Glauber dynamics of a lattice gas on the centred square lattice

Every site of the centred square lattice (each corner site has 4 axial bonds and 4 diagonal bonds; each centre site has 4 diagonal bonds) has a particle (●) or none (○). A configuration's weight has a factor 1/3 per axial bond with both ends occupied, 3/2 per diagonal bond with both ends occupied, 2 per particle on corner sites and 1/3 per particle on centre sites. At rate 1 each site is redrawn given the rest. Bound the generator's least nonzero decay rate Δ, for all large periodic systems whose sides are multiples of 6 cells.

All bounds and ranges are rounded outwards (lower limits down, upper ones up). The percentage width comes from the printed bounds.

Dobrushin's bound. A one-site difference between two coupled copies heals at rate 1. It spreads to a neighbour no faster than its influence, the total variation by which it changes that neighbour's law. So Δ ≥ 1 − Σ influence. Throughout, outside neighbours are treated as independent, even if shared or adjacent, which only adds cases. A site's law, as one neighbour (the partner) changes, with one row for each value of its odds:
other neighbours | odds ●:○ without the partner | P(●) if the partner is ●, ○ | influence
corner site, axial bond (largest only):
axial ●●○, diagonal ●●●● | 9:8 | 3/11, 9/17 | 48/187
axial ●○○, diagonal ●●●○ | 9:4 | 3/7, 9/13 | 24/91
axial ●○○, diagonal ●●○○ | 3:2 | 1/3, 3/5 | 4/15
axial ●○○, diagonal ●○○○ | 1:1 | 1/4, 1/2 | 1/4
axial ○○○, diagonal ○○○○ | 2:1 | 2/5, 2/3 | 4/15
corner site, diagonal bond (largest only):
axial ●●○○, diagonal ●●● | 3:4 | 9/17, 3/7 | 12/119
axial ●●○○, diagonal ●●○ | 1:2 | 3/7, 1/3 | 2/21
axial ●○○○, diagonal ●●○ | 3:2 | 9/13, 3/5 | 6/65
axial ●○○○, diagonal ●○○ | 1:1 | 3/5, 1/2 | 1/10
axial ●○○○, diagonal ○○○ | 2:3 | 1/2, 2/5 | 1/10
centre site, diagonal bond:
diagonal ●●● | 9:8 | 27/43, 9/17 | 72/731
diagonal ●●○ | 3:4 | 9/17, 3/7 | 12/119
diagonal ●○○ | 1:2 | 3/7, 1/3 | 2/21
diagonal ○○○ | 1:3 | 1/3, 1/4 | 1/12
Here weighting corner and centre sites 3:1 multiplies each term by the neighbour's weight over the site's, and 1 − max(4·4/15 + (4/3)·12/119, 12·12/119) is about −0.21, so it fails.

Pairs. Minus the generator is a sum H of projectors hₓ = 1 − (conditional average over site x), which commute unless adjacent, so H² ≥ H + Σ{h,h′} over bonds. Also {h,h′} ≥ −c(th + h′/t) for any t > 0, with c the two sites' maximal correlation given the rest. The largest distinct values:
bond | their odds without each other | joint weights | c²
axial | 3:2, 3:2 | [[3,6], [6,4]] | 24²/(9·10·9·10) = 16/225
diagonal | 3:4, 3:4 | [[27,24], [24,32]] | 288²/(51·56·51·56) = 144/14161
So the largest c on each bond equals the largest influence, and this gains nothing on Dobrushin.

Clusters. A semidefinite program shares the products in H² among the bonds and the connected sets of k sites, so that each set's Σb{h,h′} + Σah is ≥ 0 for every boundary. Then Δ ≥ 1 − Σa, summed over the sets that contain a site.
k | shapes | boundary cases | Δ ≥ (each a constant) | Δ ≥ (each a depends on the neighbours) | unknowns in the latter | seconds
2 | 2 | 290 | fails (≈ −0.20) | fails (≈ −0.055) | 88 | 0.2
3 | 5 | 5908 | fails (≈ −0.035) | 0.0945 | 471 | 21
Without the positive products of non-neighbours, k = 3 gives 0.0865.

Upper bound. Δ ≤ ⟨H²⟩/⟨H⟩ for any test function. Take Σεₓuₓ, with u = 1, 0 on ●, ○ and ε having phases in multiples of π/3 whose differences have mean cosine −1 on axial bonds and 0 on diagonal bonds (averaging over the pattern's symmetric images gives every such bond that mean), of size 4:1 on corner and centre sites. With dₓ = hₓuₓ, the ratio is 1 + 2Σ_bonds Re(ε*ε′)⟨dd′⟩/Σ_sites |ε|²⟨d²⟩. Each average lies between its extremes over all boundary conditions of a surrounding patch:
patch | ⟨d²⟩ corner | ⟨d²⟩ centre | ⟨dd′⟩ axial | ⟨dd′⟩ diagonal | Δ ≤
14 sites (0.1 s) | 0.101 to 0.208 | 0.22 to 0.242 | 0.0232 to 0.0498 | −0.0199 to −0.0098 | 0.585
20 sites (1 s) | 0.118 to 0.203 | 0.227 to 0.24 | 0.0252 to 0.0472 | −0.0193 to −0.0111 | 0.538
Per cell, the last is 1 + (−64·0.0252)/(16·0.203 + 0.24). So 0.0945 ≤ Δ ≤ 0.538, a width of 82% of the upper bound.